Two strictly correlated electrons in a power-law cloud with a dome-shaped core

In continuous three-dimensional space, two electrons have a density ρ that is the sum of a part ∝ √(1 − r²/4) for r < 2, holding 1, and a part ∝ (1 + r²/100)⁻⁵, holding 1. Pairs at distance d repel with w = exp(−d/5)/d. V is the least mean repulsion of any plan, a joint distribution of the two positions with density ρ.

Bounds on the repulsion are rounded outwards (lower ones down, upper ones up). Gaps come from the printed numbers.

The distance is at most r₁ + r₂, with equality on opposite sides of the centre. Its mean is therefore at most ∫rρ ≈ 1·1.358 + 1·6.791 = 8.149, and as w is falling and convex, V ≥ w(∫rρ) ≥ 0.0240. Convexity also makes it best to match small radii with large ones, since swapping partners brings two distances closer together whenever one pair has both larger radii. With N(r) the mean number within r, the optimal plan has N(r₁) = t and N(r₂) = 2 − t, for t uniform in (0, 1). The two radii meet at r = 1.92.

To bound its energy, cut t into K equal slices. Since w is convex, a pair's mean repulsion in a slice is at least w at its mean distance (Jensen), and at most the chord of w there, drawn across all distances that the positions' ranges allow (w at the least, if they are unbounded). For K = 5, with the chords from unrounded radii:
t | inner radius | outer radius | mean distance | repulsion ≥ | ≤
0 to 0.2 | 0 to 0.999 | 9.30 to ∞ | 0.742 + 12.5 | 0.0053 | 0.0168
0.2 to 0.4 | 0.999 to 1.28 | 6.96 to 9.30 | 1.15 + 8.02 | 0.0174 | 0.0191
0.4 to 0.6 | 1.28 to 1.50 | 5.34 to 6.96 | 1.40 + 6.12 | 0.0295 | 0.0312
0.6 to 0.8 | 1.50 to 1.70 | 3.80 to 5.34 | 1.603 + 4.578 | 0.0469 | 0.0499
0.8 to 1 | 1.70 to 1.92 | 1.92 to 3.80 | 1.8063 + 2.8065 | 0.0861 | 0.0969

Averaging over the slices, with the last upper bound standing for V in gap/V:
K | V ≥ | V ≤ | gap/V | time
1 | 0.0240 | 0.3541 | 864% | <0.01 s
2 | 0.0332 | 0.0681 | 91% | <0.01 s
5 | 0.03704 | 0.04278 | 15% | 0.01 s
20 | 0.03814 | 0.03855 | 1.1% | 0.04 s
100 | 0.0382197 | 0.0382398 | 0.053% | 0.2 s
500 | 0.03822387 | 0.03822484 | 0.0025% | 0.9 s

The dual certificate is the Kantorovich potential u, with u′(r) = w′(r + f), where f is the partner's radius, and u(∞) = 0. Then u(r₁) + u(r₂) − w(d) is greatest on the plan, where it equals 0.1541, so V = ∫ρu − 0.1541. Uncertified values:
r | N(r) | f | w(r + f) | u(r) | u(f)
0.36 | 0.010 | 19.0 | 0.0011 | 0.1541 | 0.0011
0.62 | 0.050 | 13.6 | 0.0041 | 0.1539 | 0.0043
0.9 | 0.149 | 10.24 | 0.0097 | 0.1534 | 0.0104
1.2 | 0.333 | 7.61 | 0.0195 | 0.1521 | 0.0215
1.3 | 0.413 | 6.84 | 0.0241 | 0.1514 | 0.0268
1.5 | 0.597 | 5.362 | 0.0369 | 0.1494 | 0.0416
1.7 | 0.798 | 3.81 | 0.0603 | 0.1460 | 0.0684
1.8 | 0.897 | 2.891 | 0.0834 | 0.1432 | 0.0943
2.2 | 1.050 | 1.86 | 0.1094 | 0.1227 | 0.1408
4.6 | 1.302 | 1.60 | 0.0467 | 0.0528 | 0.1479
7 | 1.604 | 1.28 | 0.0231 | 0.0256 | 0.1516
10 | 1.840 | 0.924 | 0.0103 | 0.0111 | 0.1533